Two qubits with XX coupling, and two modes with transverse and bond coupling

With Pauli matrices X, Y, Z and untruncated oscillators a and b, in units of a's quantum,
H = 0.5Z₁ + Z₂ − 0.5X₁X₂ + a†a + 0.5b†b + (0.3X₁ + 0.15X₂)(a + a†) + 0.6X₁X₂(b + b†).
Bound the ground energy E from below, by sums of squares and by constraints on the ground state's moments.

Bounds are rounded outwards (lower ones down, upper ones up). Gaps and percentages come from the printed numbers, unless stated otherwise.

H is real and commutes with Z₁Z₂(−1)^(a†a). A Ritz state with up to 12 quanta gives E ≤ −1.93692604, which is S ≈ 0.356 below the uncoupled level at −1.581. Dropping the squares A†A with A = 0.3X₁ + 0.15X₂ + a and 0.5A†A with A = 1.2X₁X₂ + b leaves −0.8325 + 0.5Z₁ + Z₂ − 0.59X₁X₂, so E ≥ −2.4444, a gap of 1.4 S.

Any other squares A†A may be dropped too, if what remains acts on the qubits alone. Letting A combine a, a†, b, b† and qubit operators of the same symmetry gives −1.9655, closing 94% of that gap. Further terms in A, the best pair first, with the runners-up in brackets:
X₁X₂b and X₁X₂b†: −1.9472, 98% closed (in their place, the pair with Z₁b would reach about −1.9555 and that with Z₂b −1.9559).
Y₁Y₂a and Y₁Y₂a†: −1.9424, 99% closed (in their place, the pair with Z₁Z₂a would reach about −1.9425 and that with iY₂a −1.9430).
iY₂a and iY₂a†: −1.9390, 99.6% closed (in their place, the pair with X₁Z₂a would reach about −1.9390 and that with iY₁a −1.9395).

Pruned and rounded, such a certificate is H = R + Σ Qᵢⱼvᵢ†vⱼ, with Q positive semidefinite and given by its lower triangle:
v = (X₁, X₂, iY₁Z₂, a, a†),
Q = [0.166; 0.039, 0.024; 0.112, 0.008, 0.102; 0.249, 0.15, 0.05, 0.973; 0.051, 0, 0.05, 0, 0.027].
v = (1, Z₁, Z₂, X₁X₂, b, b†, X₁X₂b, X₁X₂b†),
Q = [1.09; 0.252, 0.062; 0.498, 0.121, 0.24; −0.217, −0.058, −0.116, 0.105; 0.309, 0.057, 0.112, −0.035, 0.173; −0.242, −0.057, −0.112, 0.052, −0.065, 0.055; 0.302, 0.068, 0.135, 0.006, 0.064, −0.064, 0.193; 0.281, 0.068, 0.135, −0.073, 0.064, −0.064, 0.065, 0.079].
Expanding reproduces H's terms with oscillators, for example:
X₁a: 0.249 + 0.051 = 0.3
X₂a: 0.15
X₁X₂b: 0.302 + 0.281 − 0.035 + 0.052 = 0.6
a†a: 0.973 + 0.027 = 1
b†b: 0.173 + 0.055 + 0.193 + 0.079 = 0.5
b: 0.309 − 0.242 + 0.006 − 0.073 = 0
Z₁b: 0.057 − 0.057 = 0
Z₂b: 0.112 − 0.112 = 0
iY₁Z₂a: −0.05 + 0.05 = 0
iX₁Y₂b: 0.135 − 0.135 = 0
What remains is R = −1.95 − 0.004(Z₁ − Z₂) − 0.016(X₁X₂ + Y₁Y₂) − 0.018Z₁Z₂, whose lowest eigenvalue gives E ≥ −1.968. This short version closes 94% of the first gap.

Allowing every A that is linear in the oscillators is the same as minimizing ⟨H⟩ over moments of degree 2 with all ⟨A†A⟩ ≥ 0, and gives −1.93736. An eigenstate also has ⟨[H, O]⟩ = 0, which that optimum violates. Of the most violated cases, these four gain most, with shares from unrounded bounds:
[H, X₁X₂b²] = −1.2b − X₁X₂b² + 2iX₁Y₂b² + iY₁X₂b² has the mean 0.019. Imposed alone, it closes 5.7% of what is left.
[H, Z₂b] = −0.6iX₁Y₂ − 0.5Z₂b + iX₁Y₂b − 0.3i(Y₂ab + Y₂a†b) − 1.2i(X₁Y₂b² + X₁Y₂b†b) has the mean −0.0077. Imposed alone, it closes 4.4% of what is left.
[H, Z₁b] = −0.6iY₁X₂ − 0.5Z₁b + iY₁X₂b − 0.6i(Y₁ab + Y₁a†b) − 1.2i(Y₁X₂b² + Y₁X₂b†b) has the mean −0.0051. Imposed alone, it closes 1.8% of what is left.
[H, iX₁Y₂b] = −0.6Z₂ + Z₂b + 2X₁X₂b − 0.5iX₁Y₂b − Y₁Y₂b − 1.2(Z₂b² + Z₂b†b) − 0.3(X₁Z₂ab + X₁Z₂a†b) has the mean 0.0082. Imposed alone, it closes under 1% of what is left.
A ground state has ⟨O†[H, O]⟩ ≥ 0 as well, since O cannot lower its energy. The cases that limit the fourth moments are
O = a²: ⟨0.6X₁a†²a + 0.3X₂a†²a + 2a†²a²⟩ ≤ 0.
O = ab: ⟨0.3X₁a†b†b + 0.15X₂a†b†b + 0.6X₁X₂a†b†a + 1.5a†b†ab⟩ ≤ 0.
O = b²: ⟨1.2X₁X₂b†²b + b†²b²⟩ ≤ 0.

In the table O runs over the products whose commutator fits the degree, and ⟨Oᵢ†[H, Oⱼ]⟩ is a positive matrix.
constraints | moments | lower bound | gap/S | time
degree 2: squares | 65 | −1.93736 | 0.0012 | 10 ms
and [H, O] | 65 | −1.93714 | 6.0e-4 | 20 ms
and O†[H, O] | 65 | −1.93713 | 5.7e-4 | 40 ms
degree 4: squares alone | 291 | −1.93736 | 0.0012 | 0.2 s
and O†[H, O] for O = a², ab, b² | 291 | −1.936963 | 1.0e-4 | 0.2 s
and [H, O] | 291 | −1.936941 | 4.2e-5 | 0.2 s
and O†[H, O] | 291 | −1.93692606* | 5.6e-8 | 0.8 s
*Proved, but the solver was too inaccurate to tell whether these constraints give more.
Squares of degree 4 alone gain nothing, as their quartic terms cannot cancel. The solver's residuals are bounded with the ground state's ‖aᵏψ‖ ≤ 0.45ᵏ and ‖bᵏψ‖ ≤ 1.2ᵏ, which follow from taking those powers for O. Maximizing ⟨H⟩ under the last row's constraints gives E ≤ −1.9369260 with no trial state.

With ⟨H⟩ held below the Ritz bound, the sixth row encloses these moments of the equal mixture of ground states:
moment | first row's optimum (uncertified) | proved
⟨Z₁⟩ | −0.635 | [−0.6349, −0.6347]
⟨Z₂⟩ | −0.678 | [−0.6786, −0.6785]
⟨X₁X₂⟩ | 0.689 | [0.6896, 0.6897]
⟨X₁a⟩ | −0.283 | [−0.2822, −0.2821]
⟨X₂a⟩ | −0.246 | [−0.2450, −0.2449]
⟨X₁X₂b⟩ | −0.664 | [−0.6633, −0.6631]
⟨a²⟩ | 0.122 | [0.1213, 0.1214]
⟨a†a⟩ | 0.087 | [0.0864, 0.0865]
⟨b†b⟩ | 0.712 | [0.7119, 0.7122]